Making a bootstrap see the offset charge of a Cooper-pair box with Josephson energy −6 cos φ + 0.5 cos 3φ

An island has H = 4(n − g)² + V in units of e²/2C, with V = −6 cos φ + 0.5 cos 3φ and offset charge g = 0.5. The phase has period 2π, and n = −i d/dφ counts Cooper pairs, with no cut-off. Bound the ground energy E₀.

Bounds, including those on ε and the shift, are rounded outwards (lower ones down, upper ones up). Gaps and percentages come from the printed numbers.

The charging energy is 4n² − 4n + 1. With u = exp(iφ), n − g has the same commutators as n, so squares alone can't prove more than the ground energy at g = 0. But charges are integers, which makes P = n(n − 1) nonnegative.

The bound that ignores the offset is min ε, where ε is the local energy of any exp F at g = 0. Take
  F = 0.76 cos φ − 0.02 cos 3φ
  ∂F = −0.76 sin φ + 0.06 sin 3φ
  ε = −1.1624 − 2.96 cos φ + 1.3376 cos 2φ − 0.22 cos 3φ − 0.1824 cos 4φ + 0.0072 cos 6φ
A sum of squares proves ε ≥ −3.19, so E₀ ≥ −3.19. With more harmonics,
  F = 1.12 cos φ − 0.13 cos 2φ + 0.01 cos 3φ
  ε = −2.6458 − 0.324 cos φ + 0.2944 cos 2φ − 0.3048 cos 3φ + 0.2696 cos 4φ − 0.0312 cos 5φ + 0.0018 cos 6φ
Now ε ≥ −3.07, so E₀ ≥ −3.07. On the charge states −1, 0, 1, 2,
  H = [9, −3, 0, 0.25; −3, 1, −3, 0; 0, −3, 1, −3; 0.25, 0, −3, 9],
and the vector (0.25, 1, 1, 0.25) gives E₀ ≤ −2.7500.

Level L imposes ⟨O†O⟩ ≥ 0 on products of up to L of V's exponentials, or up to L − 1 and one charge, and ⟨O†PO⟩ ≥ 0 on products of up to L − 1. The duals are checked exactly. The gap is the distance to the best upper bound, relative to the shift E₀(g) − E₀(0) ≈ 0.0502.

L | free moments | lower bound without P | with P | gap | seconds
1 | 9 | −3.247 | −3.247 | 9.7 | 0.01
2 | 26 | −2.811 | −2.777 | 0.35 | 0.02
3 | 44 | −2.8096987 | −2.759447482 | 9.6×10⁻⁷ | 0.09

A trial state with |n| ≤ 30 gives E₀ ≤ −2.759447434. At g = 0, the last bound without P and a similar trial state put E₀(0) in [−2.8096987, −2.809695851], so the shift lies in [0.05024836, 0.05025127]. At level 2 the heaviest term with P is about 1.3 O†PO, with O ≈ 1 − 0.2u − 0.2u⁻¹, rounded to tenths and without any smaller terms.

kept at level 3 (selected cases) | lower bound | part of the full gain
no P | −2.80970 | 0%
only ⟨P⟩ ≥ 0 | −2.80970 | 0%
⟨O†PO⟩ with up to one exponential | −2.77463 | 69.8%
everything | −2.75945 | 100%

The last optimum without P has ⟨n⟩ = g and ⟨n(n − 1)⟩ = 0.079, so ⟨P⟩ ≥ 0 by itself doesn't exclude it.

As the offset varies:

g | E₀, from level 3 and a trial state
0.1 | [−2.805058, −2.805021]
0.2 | [−2.792694, −2.792664]
0.3 | [−2.7771475, −2.7771417]
0.4 | [−2.7643750, −2.7643747]